Is there a gap in a qubit chain with the moves 010 ↔ 100 and 011 ↔ 110?

Each site of an infinite chain has the states |0⟩, |1⟩, and H = Σhᵢ, where hᵢ acts on 3 consecutive sites as P₁ + P₂ + 2P₃, with orthogonal projectors on
P₁: 2|010⟩ − |100⟩
P₂: 3|011⟩ − |110⟩
P₃: the span of |001⟩, |101⟩, |111⟩
Bound Δ, the infimum of the positive spectrum over all finite defects and domain walls between zero-energy states.

All bounds are rounded outwards (lower ones down, upper ones up). The percentage width comes from the printed bounds, as does the percentage after “at least”, which is rounded down.

The moves conserve the count N(1). Up to period 3, the repeating pattern on which no term acts is 0.

Upper bounds. H maps a finite defect in such patterns only to other shapes and positions of it, and any positive level among these is at least Δ (z is the Bloch phase per step, tried at ±1). A search of hundreds of defects for low levels gave this example:
- …000 1 000… only hops, in steps of 1. On it 5H = 15 − 2z − 2z⁻¹. At z = 1 this is 11/5.

On 4 sites, h₁+h₂ splits the strings on which it acts into connected classes:
0001: 2
0010 0100 1000: [[14,−2,0], [−2,5,−2], [0,−2,1]]/5, characteristic polynomial 25x³ − 100x² + 81x − 2, eigenvalues 0.0255, 1.09, 2.89
0011 0110 1010 1100: [[29,−3,0,0], [−3,10,0,−3], [0,0,28,−4], [0,−3,−4,3]]/10, characteristic polynomial 100x⁴ − 700x³ + 1549x² − 1085x + 118, eigenvalues 0.132, 1.06, 2.86, 2.95
0101 1001 (and 2 more with this spectrum): [[14,−2], [−2,11]]/5, eigenvalues 2, 3
1111: 4

On 5 sites, h₁+h₂+h₃ has these lowest classes:
00001: 2
00010 00100 01000 10000: [[14,−2,0,0], [−2,15,−2,0], [0,−2,5,−2], [0,0,−2,1]]/5, characteristic polynomial 25x⁴ − 175x³ + 377x² − 241x + 6, eigenvalues 0.0259, 1.09, 2.53, 3.36
00011 00110 01010 01100 10010 10100 11000: [[29,−3,0,0,0,0,0], [−3,30,0,−3,0,0,0], [0,0,36,−4,−4,0,0], [0,−3,−4,12,0,0,−3], [0,0,−4,0,30,−4,0], [0,0,0,0,−4,30,−4], [0,0,0,−3,0,−4,3]]/10, eigenvalues 0.149, 1.18, 2.55, 2.67, …
00101 01001 10001: [[24,−2,0], [−2,15,−2], [0,−2,11]]/5, characteristic polynomial 25x³ − 250x² + 781x − 764, eigenvalues 2.03, 3.09, 4.89
00111 01101 10101 11001: [[49,−3,0,0], [−3,30,0,−3], [0,0,48,−4], [0,−3,−4,23]]/10, characteristic polynomial 100x⁴ − 1500x³ + 8149x² − 18881x + 15684, eigenvalues 2.13, 3.06, 4.86, 4.95
01011 01110 10011 10110 11010 11100: [[37,−3,−4,0,0,0], [−3,30,0,0,−3,0], [−4,0,31,−3,0,0], [0,0,−3,30,0,−3], [0,−3,0,0,29,−4], [0,0,0,−3,−4,23]]/10, eigenvalues 2, 27/10 (×2), 33/10 (×2), 4
01111 11011 11110: [[49,−3,0], [−3,30,−3], [0,−3,41]]/10, characteristic polynomial 100x³ − 1200x² + 4691x − 5946, eigenvalues 2.88, 4.17, 4.95

A short certificate, checked exactly, is M = 0.08{h₁,h₂} + 0.92{h₂,h₃} + {h₁,h₃} + ΣᵢΣ_P aᵢ(P) g(P) Pᵢ ≥ 0, where h = Σg(P) P:
projector | g | a₁, a₂, a₃ | g − Σa
P₁ | 1 | 0.01, 1, −2.02 | 2.01
P₂ | 1 | 1.2, 0, −2.21 | 2.01
P₃ | 2 | 0.22, −0.24, 0.01 | 2.01
The anticommutators have total weight 1 at each distance up to 2, as in H², and farther terms commute and have products ≥ 0. So the translates of M add up to at most H² − 2.01H, and Δ ≥ 2.01.

Lower bounds. Let εₘ be the least nonzero level of m consecutive terms with open ends. Terms more than 2 apart commute, so their products are ≥ 0, and ‖h‖ ≤ 2. Squaring the block and adding its translates, as Knabe did, then gives Δ ≥ (mεₘ − 2² × 2)/(m − 2), which no length below makes positive. More flexibly, a semidefinite program makes Σᵢⱼhᵢhⱼ/(m − |i − j|) − γΣhᵢ/m + Y⊗1 − 1⊗Y ≥ 0 on the block, where Y acts on the excited states of m − 1 terms, within each class of strings that they connect. Over all translates Y cancels and only distant products are missing, so H² ≥ γH and Δ ≥ γ.
m | largest matrix | εₘ ≥ | in the class of | unknowns in Y | γ | seconds
3 | 7 | 0.0259 | 00010 | 27 | 2.19999 | 0.07
4 | 13 | 0.0259 | 000010 | – | not run | 0.01
5 | 24 | 0.0259 | 0000010 | – | not run | 0.02
6 | 46 | 0.0259 | 00000010 | – | not run | 0.03
7 | 86 | 0.0259 | 000000010 | – | not run | 0.05
8 | 166 | 0.0259 | 0000000010 | – | not run | 0.1
9 | 314 | 0.0259 | 00000000010 | – | not run | 0.3

What mattered at m = 3. Each version of that inequality is limited by a worst block state (uncertified), whose products at distance 0, 1, … add up to about the best γ, in units of its energy. With Y = 0 it has 35, 64, 1% of its energy on successive terms, whereas Y forces equal shares.
version | % of its energy in the leading parts of h | products by distance | γ
Y = 0 | P₁: 73, P₃: 27 | 1.272, −1.912, 0.138 | none
full | P₃: 91, P₁: 9 | 1.909, 0.655, −0.364 | 2.19999

So 2.19999 ≤ Δ ≤ 11/5, a width of under 0.001% of the upper bound. The level ε₉ ≤ 0.0260, with 34, 65, 1, ≈0, ≈0, ≈0, ≈0, ≈0, ≈0% of its energy on successive terms, lies at least 98% below Δ: the ends put it inside the bulk gap.